Cs³⁹⁺ with a weaker or stronger exclusion principle

Cs³⁹⁺ (sulfur-like caesium) has 16 electrons and a fixed nucleus, with H = Σᵢ(−½∇ᵢ² − 55/rᵢ) + W (continuum, nonrelativistic, atomic units), where W sums 1/rᵢⱼ over 120 pairs. Suppose that the electrons were fermions with g spin states: g = 2 is the real case, and g = 16 has the same lowest energy as bosons. Bound the lowest energy E(g) for g = 1, 2, 3, 8, 12 and 16.

Bounds on energies and on their ratios are rounded outwards (lower ones down, upper ones up). Gaps and percentages come from the printed numbers.

Without W, shell n holds gn² particles at −1512.5/n²:

g | shell populations | Σ 1/(2n²) | E(g) ≥
1 | 1, 4, 9, 2 | 25/16 | −4726.6
2 | 2, 8, 6 | 7/3 | −7058.4
3 | 3, 12, 1 | 55/18 | −9243.1
8 | 8, 8 | 5 | −15125.0
12 | 12, 4 | 13/2 | −19662.5
16 | 16 | 8 | −24200.0

Smearing the 16 electrons to Gaussians of width s lowers their repulsion, and their difference from a screening charge (charges q shaped like exp(−r²/a²)) has a positive Coulomb energy. Dropping that square gives Onsager's inequality W ≥ Σᵢu(rᵢ) − D, with u(r) = maxₛ[Σq erf(r/√(a² + s²))/r − 1/(√(2π)s)] and D = ΣΣqq′/√(π(a² + a′²)). That leaves independent electrons, whose lowest levels we add up. This holds for every g, with g(2l + 1) places in each level of −½∇² − 55/r + u.

For g = 1, (q, a) = (1.1, 0.037), (3.2, 0.086), (8.3, 0.2), (3.4, 0.43) gives D ≤ 544.35 and, per electron, the lower bounds 1s −1409.50, 2s −299.40, 2p³ −294.33, 3s −115.64, 3p³ −113.05, 3d⁵ −108.03, 4s −60.07, 4p −58.83, so E(1) ≥ −3705.73 − 544.35 ≥ −4250.1. Hartree–Fock for 1s 2s 2p³ 3s 3p³ 3d⁵ 4s 4p gives E(1) ≤ −4203.2.

For g = 2, (q, a) = (1.9, 0.028), (6.7, 0.083), (7.3, 0.24) gives D ≤ 801.87 (the unrounded sum of self-energies near 51.4, 216, 88.6 and cross terms near 164, 64.8, 217) and, per electron, the lower bounds 1s² −1361.92, 2s² −280.42, 2p⁶ −271.35, 3s² −109.80, 3p⁴ −106.34, so E(2) ≥ −5557.74 − 801.87 ≥ −6359.7. Hartree–Fock for [Ne] 3s² 3p⁴ gives E(2) ≤ −6262.7.

For g = 3, (q, a) = (2.4, 0.024), (8.3, 0.078), (5.2, 0.16) gives D ≤ 1151.59 and, per electron, the lower bounds 1s³ −1315.69, 2s³ −261.65, 2p⁹ −249.15, 3s −104.51, so E(3) ≥ −7078.88 − 1151.59 ≥ −8230.5. Hartree–Fock for 1s³ 2s³ 2p⁹ 3s gives E(3) ≤ −8078.7.

For g = 8, (q, a) = (2.2, 0.014), (4.7, 0.028), (3.6, 0.076), (5.5, 0.14) gives D ≤ 1772.56 and, per electron, the lower bounds 1s⁸ −1228.61, 2s⁸ −249.09, so E(8) ≥ −11821.60 − 1772.56 ≥ −13594.2. Hartree–Fock for 1s⁸ 2s⁸ gives E(8) ≤ −13288.0.

For g = 12, (q, a) = (0.52, 0.0091), (5.1, 0.018), (6.1, 0.036), (4.2, 0.12) gives D ≤ 2626.66 and, per electron, the lower bounds 1s¹² −1150.23, 2s⁴ −237.25, so E(12) ≥ −14751.76 − 2626.66 ≥ −17378.5. Hartree–Fock for 1s¹² 2s⁴ gives E(12) ≤ −16926.3.

For g = 16, (q, a) = (2.4, 0.012), (8.7, 0.024), (4.9, 0.046) gives D ≤ 3742.19 (the unrounded sum of self-energies near 191, 1258, 208 and cross terms near 878, 279, 927) and, per electron, the lower bounds 1s¹⁶ −1072.28, so E(16) ≥ −17156.48 − 3742.19 ≥ −20898.7. Hartree–Fock for 1s¹⁶ gives E(16) ≤ −20275.3. By hand, 16 copies of exp(−ζr) with ζ = 55 − 5 × 15/16 = 50.3125 give −16ζ²/2 ≤ −20250.7.

Each gap, split by evaluating the steps in the determinant, against its exchange and self-interaction energy X (uncertified):

g | gap | gap/upper bound's size | smearing loss | dropped square | the rest | X | gap/X
1 | 46.9 | 1.1% | 17.8 | 28.8 | 0.3 | 90.1 | 0.52
2 | 97.0 | 1.5% | 44.2 | 52.1 | 0.7 | 110 | 0.88
3 | 151.8 | 1.9% | 71.4 | 79.4 | 1.0 | 134 | 1.1
8 | 306.2 | 2.3% | 141.3 | 162.8 | 2.1 | 167 | 1.8
12 | 452.2 | 2.7% | 201.9 | 247.0 | 3.3 | 209 | 2.2
16 | 623.4 | 3.1% | 273.8 | 344.5 | 5.1 | 248 | 2.5

Thomas–Fermi theory would make E proportional to g^(2/3), which ratios of the bounds can test.

g | (g/2)^(2/3) | E(g)/E(2), certified | that scaling is
1 | 0.630 | 0.660 to 0.679 | too small
3 | 1.310 | 1.270 to 1.315 | not refuted
8 | 2.520 | 2.089 to 2.171 | too large
12 | 3.302 | 2.661 to 2.775 | too large
16 | 4.000 | 3.188 to 3.338 | too large

So the exclusion principle costs Cs³⁹⁺ between 13915.6 and 14636.0 hartree.